Boundary terms in a cluster bound for the extended Hubbard model on the chain of corner-sharing tetrahedra at n = 5/3

Spin-½ electrons move on an infinite one-dimensional lattice with sites A, B and C in each cell. Each cell's bonds, with the far end's cell offset in brackets, are of three types:
  α: A–B, A–C, B–A(1), C–A(1)
  β: B–C
  γ: A–A(1)
Coordination numbers are 6 for A, and 3 for B and C.

  H = Σ_bonds [−t T_ij + V n_i n_j] + Σ_sites U d_i,

with T_ij = Σ_σ (c†_iσ c_jσ + h.c.), n_i = n_i↑ + n_i↓ and d_i = n_i↑ n_i↓. Here t = 1, V = 1 and U = 6. There are n = 5/3 electrons per site, or 5 per cell, and e is the ground-state energy per site.

Take the cluster A0 B0 C0 A1 B1 C1, with sites numbered 1 to 6 in that order. Sites are named by position, so B1 is site B of cell 1. Which equalities between the means of equivalent operators raise its lower bound on e most, starting from equal weights?

Bounds are rounded outwards (lower ones down, upper ones up). Gaps and percentages come from the printed numbers.

Averaging a ground state over the lattice's symmetries keeps its energy and gives equivalent terms equal means. The equivalent sites are B ~ C. So if a cluster operator h has the same total coefficient, for each type of term, as one cell of H − μ Σ n_i, then 3e − 5μ = ⟨h⟩, which is at least the lowest level λ of h over all sectors of particle number and Sᶻ. Each bound has its own best μ, and a cluster's means refer to a mixture of the lowest states of h with the right density. The cluster has the bonds α 12 13 24 34 45 46, β 23 56, γ 14. Equal weights give
  h = −(2/3)(T_12 + T_13 + T_24 + T_34 + T_45 + T_46) − 0.5(T_23 + T_56) − T_14 + 3(d_1 + d_2 + d_3 + d_4 + d_5 + d_6) + (2/3)(n_1 n_2 + n_1 n_3 + n_2 n_4 + n_3 n_4 + n_4 n_5 + n_4 n_6) + 0.5(n_2 n_3 + n_5 n_6) + n_1 n_4 − μ[0.5(n_1 + n_2 + n_3 + n_4 + n_5 + n_6)],
and e ≥ 7.5443 at μ ≈ 12.43. The largest sector has 400 states. Some of the means that should agree are (uncertified)
  d_1 0.711, d_4 0.028;
  T_12 −0.168, T_24 0.394, T_45 0.489;
  n_1 n_2 3.362, n_2 n_4 0.814, n_4 n_5 0.799;
  T_23 −0.049, T_56 −0.076;
  n_2 n_3 3.902, n_5 n_6 3.848;
  n_1 1.704, n_4 0.422.

Upper bounds come from trial states. Uncorrelated sites, filled at random so as to minimize just the on-site terms, have energy 86/9. A Hartree–Fock state in a doubled cell (local spins up to 0.43, hardly any net spin) gives e ≤ 8.0696. Matrix-product states of bond dimension 16 and 40 give e ≤ 8.0536 and 8.0528. A gap is the distance from a lower bound to 8.0528, relative to the energy 86/9 − 8.0528 ≈ 1.5028 gained over the uncorrelated sites.

If operators F and G are equivalent in the lattice, a multiple of F − G may be added to h, and the best one forces ⟨F⟩ = ⟨G⟩. Below, operators are averaged over the permutations generated by (5 6) and (2 3). We write P_ij = c†_i↑ c†_i↓ c_j↓ c_j↑ + h.c. and X_ij = Σ_σ (c†_iσ c_jσ + h.c.) n_i,−σ. For the five types of operator whose means disagree most, among simple ones on up to three orbitals, imposing just the most violated relation gives
  n_1 n_2 n_3 − n_4 n_5 n_6, with mean 5.124: e ≥ 7.8364;
  n_1 n_2 − n_4 n_5, with mean 2.563: e ≥ 7.8343;
  n_2 d_1 − n_5 d_4, with mean 1.351: e ≥ 7.8168;
  n_5 T_46 − n_2 T_13, with mean 1.303: e ≥ 7.6839;
  n_1 − n_4, with mean 1.282: e ≥ 7.8276.
Each step below makes such trials and keeps the best, reoptimizing all coefficients. An arrow is a translation, and ~ another symmetry.
step | F | G | their sites | ⟨F⟩, ⟨G⟩ before | both after | lower bound | its rise as a share of the starting gap
1 | n_1 n_2 n_3 | n_4 n_5 n_6 | A0 B0 C0 → A1 B1 C1 | 6.633, 1.509 | 4.022 | 7.8364 | 57%
2 | d_5 T_46 | d_2 T_34 | B1 A1 C1 ~ B0 C0 A1 | 0.253, 0.029 | 0.198 | 7.8476 | 2.2%
3 | d_2 T_34 | d_2 T_13 | B0 C0 A1 ~ B0 A0 C0 | 0.198, −0.017 | 0.140 | 7.8577 | 2.0%
4 | n_2 n_5 n_6 | n_2 n_3 n_5 | B0 B1 C1 ~ B0 C0 B1 | 7.786, 7.642 | 7.911 | 7.8953 | 7.4%
5 | X_42 | X_45 | A1 B0 ~ A1 B1 | 0.107, 0.038 | 0.075 | 7.9033 | 1.6%
6 | P_45 | P_24 | A1 B1 ~ B0 A1 | 0.0001, −0.006 | −0.004 | 7.9034 | 0.02%

Steps 1, 2, 3, 4, 5 and 6 bring in operators that h did not contain. Rounded to three decimals, the final certificate, at μ = 16.557, adds to h
  0.333(n_1 n_2 n_3 − n_4 n_5 n_6) + 1.758(d_5 T_46 − d_2 T_34) + 0.64(d_2 T_34 − d_2 T_13) + 1.751(n_2 n_5 n_6 − n_2 n_3 n_5) + 0.682(X_42 − X_45) + 0.203(P_45 − P_24).
With 0, 1, 2, … electrons the lowest levels are about 0.00, −10.55, −20.12, −28.52, −35.84, −42.55, −49.41, −53.22, −56.85, −59.070, −59.075, −59.071, −57.34. The proved minimum gives e ≥ [−59.0746 + 16.557 × 5]/3 ≥ 7.9034.

Optimizing the weights of H's terms imposes 10 relations and gives 7.8995. Whole families, with S_i the spin at i, Y_ij = Σ_σ (c†_iσ c_jσ + h.c.)(n_i,−σ − n_j,−σ)², S_ij = ½ c†_i σ c_j + h.c. (σ being the Pauli matrices) and R_kij = c†_k↑ c†_k↓ (c_i↓ c_j↑ + c_j↓ c_i↑) + h.c., add to that:
family | more relations | lower bound | share of that gap closed
+ X_ij | 8 | 7.9034 | 2.5%
+ Y_ij | 3 | 7.9034 | 2.5%
+ R_kij | 10 | 7.8999 | 0.3%
+ the families on up to two orbitals together | 28 | 7.9034 | 2.5%
+ the families on up to three orbitals together | 91 | 7.9034 | 2.5%
The single families' largest mismatches at the optimized weights are X_42 0.089 against X_45 0.028; Y_45 0.015 against Y_24 −0.046; R_456 0.000 against R_123 −0.013.
The families n_k T_ij, d_k T_ij, P_ij, S_k·S_ij, S_i·S_j, n_i d_j, d_i d_j, n_k n_i n_j, n_k S_i·S_j and d_k S_i·S_j, with 70 relations in all, gain next to nothing alone and have no row. The last row took 0.2 s from a warm start, and the six chosen relations reach 100% of its gain over their starting point.

The gap 0.1494 of the best bound splits among the terms of H by the difference of their uncertified means:
term | coefficient per site | mean in the bound | in the best trial state | part of the gap
d_i on A | 2 | 0.1223 | 0.0962 | −0.052
d_i on B and C | 4 | 0.9963 | 0.9737 | −0.090
T_ij on α bonds | −4/3 | 0.0352 | 0.1782 | −0.191
n_i n_j on α bonds | 4/3 | 2.0092 | 2.0665 | 0.076
T_ij on β bonds | −1/3 | −0.0075 | −0.0526 | 0.015
n_i n_j on β bonds | 1/3 | 3.9851 | 3.8950 | −0.030
T_ij on γ bonds | −1/3 | 1.6534 | 0.6700 | 0.328
n_i n_j on γ bonds | 1/3 | 0.7863 | 1.0651 | 0.093

Result: 7.9034 ≤ e ≤ 8.0528, a gap of 9.9%. The lower bound comes from step 6, as worked above. The best mean-field energy found, 8.0696, is too high by 0.0168 to 0.1662.